Weighted clusters for the spin-1/2 XY model on a 1/9-depleted square lattice, J = (1, 1, 0.5), Δ = 0

Spins 1/2 sit on an infinite square lattice with 1/9 of its sites removed. Its 2D cell has eight sites (A1 to A4, B1 to B4), and B1(1,0) is B1 shifted by (1,0) cells. Each cell's 14 bonds form three symmetry classes:
class 1, J₁ = 1: A1–B1(1,0), A1–B2, A2–B2(0,1), A2–B3(1,0), A3–B1, A3–B4, A4–B3, A4–B4(0,1) (making octagons)
class 2, J₂ = 1: B1–B3, B2–B4 (making dimers)
class 3, J₃ = 0.5: A1–A2, A1–A3, A2–A4, A3–A4 (making squares)
H = Σ J (SˣᵢSˣⱼ + SʸᵢSʸⱼ + Δ SᶻᵢSᶻⱼ) counts each bond once, with Δ = 0 and ħ = 1. Bound the ground-state energy per site, e.

Bounds are rounded outwards (lower ones down, upper ones up). Unless stated otherwise, gaps and percentages come from the printed numbers.

Let t₁, t₂, t₃ be the means of ⟨SˣSˣ + SʸSʸ⟩ over each class and z₁, z₂, z₃ those of ⟨SᶻSᶻ⟩ over each class. Then e = t₁ + 0.25 t₂ + 0.25 t₃. One bond splits by its total Sᶻ, with levels −0.5, 0.5, 0 in classes 1 and 2; −0.25, 0.25, 0 in class 3. Term by term, e ≥ −(5/4) × 0.5 − (1/2) × 0.25 = −0.7500.

Any state bounds e from above. These repeat a unit along the given cell vectors, perhaps with commuting or disjoint gates on top, so that interval arithmetic can evaluate them on the infinite lattice.
optimized unit | repeated by | e ≤
16 unentangled spins | (1,1) (1,−1) | −0.375 + 10⁻⁶
16 spins with 28 commuting gates exp(−iθSᶻSᶻ), one a bond, in local axes | (1,1) (1,−1) | −0.4141
one 16-site cluster | (1,1) (1,−1) | −0.4115
one 16-site cluster joined by two 4-site gates | (1,1) (1,−1) | −0.4204

For Anderson's cluster bound, spread one cell's total couplings, 8 for t₁, 2 for t₂, 2 for t₃, 0 for z₁, 0 for z₂ and 0 for z₃, over the matching terms in a cluster, to make an operator W. Averaged over its symmetry copies, ⟨W⟩ = 8e in the ground state, so e ≥ λ/8 for its lowest eigenvalue λ. The weights can be tuned, and other terms added with weights that cancel over equivalent places, since neither changes that average. These are six of 50 clusters tried with tuned weights, each the best trade-off of bound and simplicity in its size range, except V, picked as a weaker contrast:
I, a class-1 bond with four of its five neighbours: A1, B1(1,0), A2, B3(1,0), B2, A3(1,0)
II, a class-1 bond with its five neighbours and one further site: A1, B1(1,0), A2, B3(1,0), B2, A3, A3(1,0), A4(1,0)
III, A1 with its four neighbours and five further sites: A1, A2, A3, A4, B2, B1(1,0), B4, B3(1,0), A2(0,−1), A3(1,0)
IV, A1 with its four neighbours and seven further sites: A1, A2, A3, A4, B2, B1(1,0), B4, B3(1,0), A2(0,−1), A3(1,0), A4(1,0), A4(0,−1)
V, a class-3 square with its eight neighbours: A1, A2, A4, A3, B1, B2, B3, B4, B1(1,0), B2(0,1), B3(1,0), B4(0,1)
VI, A1 with its four neighbours and nine further sites: A1, A2, A3, A4, B2, B1(1,0), B4, B3(1,0), A2(0,−1), A3(1,0), B1, B2(0,1), A4(1,0), A4(0,−1)

The table has certified lower bounds on e, with the number of free weights in brackets. The gap is from a row's best bound to the best trial state's energy, relative to that energy's magnitude, 0.4204.
cluster | sites | bonds by class | equal weights | tuned weights | added pair terms | added four-site terms | gap | seconds
I | 6 | 4+1+1 | −0.4844 | −0.4672 (6) | −0.4672 (10) | −0.4672 (17) | 11% | 0.2
II | 8 | 5+1+3 | −0.4608 | −0.4505 (12) | −0.4477 (26) | not run | 6.5% | 0.4
III | 10 | 6+2+4 | −0.4688 | −0.4439 (6) | −0.4412 (16) | not run | 4.9% | 0.5
IV | 12 | 8+2+6 | −0.4544 | −0.4400 (10) | −0.4370 (30) | not run | 3.9% | 2
V | 12 | 8+4+4 | −0.4546 | none free | none free | not run | 8.1% | 0.2
VI | 14 | 10+2+6 | −0.4519 | −0.4354 (12) | −0.4325 (48) | not run | 2.9% | 19
On VI, tuned weights close 52% of the gap from −0.4519 and added pair terms 9.2%. The 10 sites of III beat the 12 of V by 0.0134.

Number the sites of VI from 1 to 14. Each row's terms share its weight evenly.
for | terms | equal weight | mean in a ground state of that W | tuned weight
t₁ | 1–5, 1–6 | 1.6 | −0.269 | 4.05
t₁ | 2–8, 3–7 | 1.6 | −0.246 | 0.95
t₁ | 2–12, 3–11 | 1.6 | −0.379 | 0.33
t₁ | 5–9, 6–10 | 1.6 | −0.335 | 1.18
t₁ | 7–14, 8–13 | 1.6 | −0.341 | 1.49
t₂ | 5–7, 6–8 | 2 | −0.291 | 2
t₃ | 1–2, 1–3 | 2/3 | −0.224 | 2.53
t₃ | 2–4, 3–4 | 2/3 | −0.252 | 0.03
t₃ | 9–14, 10–13 | 2/3 | −0.307 | −0.56
z₁ | 1–5, 1–6 | 0 | −0.055 | −0.52
z₁ | 2–8, 3–7 | 0 | −0.043 | 0.63
z₁ | 2–12, 3–11 | 0 | −0.131 | 0.54
z₁ | 5–9, 6–10 | 0 | −0.097 | 0.23
z₁ | 7–14, 8–13 | 0 | −0.102 | −0.88
z₂ | 5–7, 6–8 | 0 | −0.068 | 0
z₃ | 1–2, 1–3 | 0 | −0.021 | −0.97
z₃ | 2–4, 3–4 | 0 | −0.033 | 0.43
z₃ | 9–14, 10–13 | 0 | −0.077 | 0.54
Equal weights let t₁ be −0.379 on 2–12 but −0.246 on the equivalent 2–8. Tuning gives these two terms the weights 0.17 and 0.48, and both means become −0.300 in a mixture of the tuned W's lowest states. For total Sᶻ = 0, 1, 2, 3, 4, W's lowest levels are −3.4829, −3.4838, −3.4367, −3.3008, −2.9921, and no other sector goes below the least of them. With these rounded weights, interval Cholesky factorization proves W ≥ −3.4838, so e ≥ −0.4355. The table's −0.4354 comes from a separate certificate, with the weights tuned to seven decimals.

That optimum still tells apart operators that the lattice makes equivalent. Added terms equalize the sets (a), (b) and (c) in turn, each the best of up to four tried, using six of the 36 further free weights.
set | added terms | mean just before its turn | weight
(a) | SˣSˣ + SʸSʸ on 7–8 | 0.206 | −0.116
(a) | SˣSˣ + SʸSʸ on 11–12 | 0.275 | 0.116
(b) | SˣSˣ + SʸSʸ on 1–7, 1–8 | 0.235 | −0.262
(b) | SˣSˣ + SʸSʸ on 2–6, 3–5 | 0.241 | 0.043
(b) | SˣSˣ + SʸSʸ on 4–11, 4–12 | 0.269 | 0.245
(b) | SˣSˣ + SʸSʸ on 5–14, 6–13 | 0.233 | −0.178
(b) | SˣSˣ + SʸSʸ on 7–9, 8–10 | 0.244 | 0.152
(c) | SˣSˣ + SʸSʸ on 5–10, 6–9 | −0.231 | 0.076
(c) | SˣSˣ + SʸSʸ on 11–14, 12–13 | −0.305 | −0.076
The 18 earlier weights are now 3.777, 0.832, 0.827, 1.398, 1.166, 2, 2.156, 0.372, −0.528, −0.278, 0.878, −0.202, 0.047, −0.445, 0, −0.583, −0.012, 0.595. With this rounding, W ≥ −3.4733, so e ≥ −0.4342, a gain of 0.0013. With unrounded weights, the three steps bring 28%, 51% and 21% of the gain. The table's −0.4325 comes from a separate certificate, with all 48 free weights tuned to seven decimals.

The best lower bound is the table's entry for VI with added pair terms, whose certificate isn't printed. So −0.4325 ≤ e ≤ −0.4204, which is 0.0454 to 0.0575 below the unentangled state's −0.375. Quantum Monte Carlo on 800 sites at temperature 1/40 gives an uncertified −0.4231 ± 0.0001, 78% of the way from the lower bound to the upper.
uncertified mean | optimum of cluster VI | best trial state | difference × coefficient in e
t₁ | −0.2975 | −0.2861 | 0.0114
t₂ | −0.2879 | −0.2899 | −0.0005
t₃ | −0.2521 | −0.2474 | 0.0012
z₁ | −0.0643 | −0.0585 | 0.0000
z₂ | −0.0595 | −0.0579 | 0.0000
z₃ | −0.0296 | −0.0256 | 0.0000
The last column adds up to 0.0121, which is cluster VI's gap.

Retuning cluster IV, without added terms, at other values of Δ gives these bounds, beside some of its uncertified means:
Δ | e ≥ | z₁ | z₂ | z₃
−0.6 | −0.3941 | −0.04 | −0.04 | −0.03
−0.4 | −0.4072 | −0.05 | −0.04 | −0.03
−0.2 | −0.4225 | −0.06 | −0.05 | −0.03
0.2 | −0.4599 | −0.08 | −0.06 | −0.04
0.4 | −0.4826 | −0.09 | −0.07 | −0.05
0.8 | −0.5390 | −0.12 | −0.10 | −0.08
Used as a trial state at another Δ, the original ground state has energy e + (z₁ + 0.25 z₂ + 0.25 z₃)(Δ), which can't be below that row's bound. Since e ≤ −0.4204, Δ = 0.8 gives z₁ + 0.25 z₂ + 0.25 z₃ ≥ (−0.5390 + 0.4204)/0.8 ≥ −0.149 and Δ = −0.6 gives z₁ + 0.25 z₂ + 0.25 z₃ ≤ (−0.3941 + 0.4204)/(−0.6) ≤ −0.043.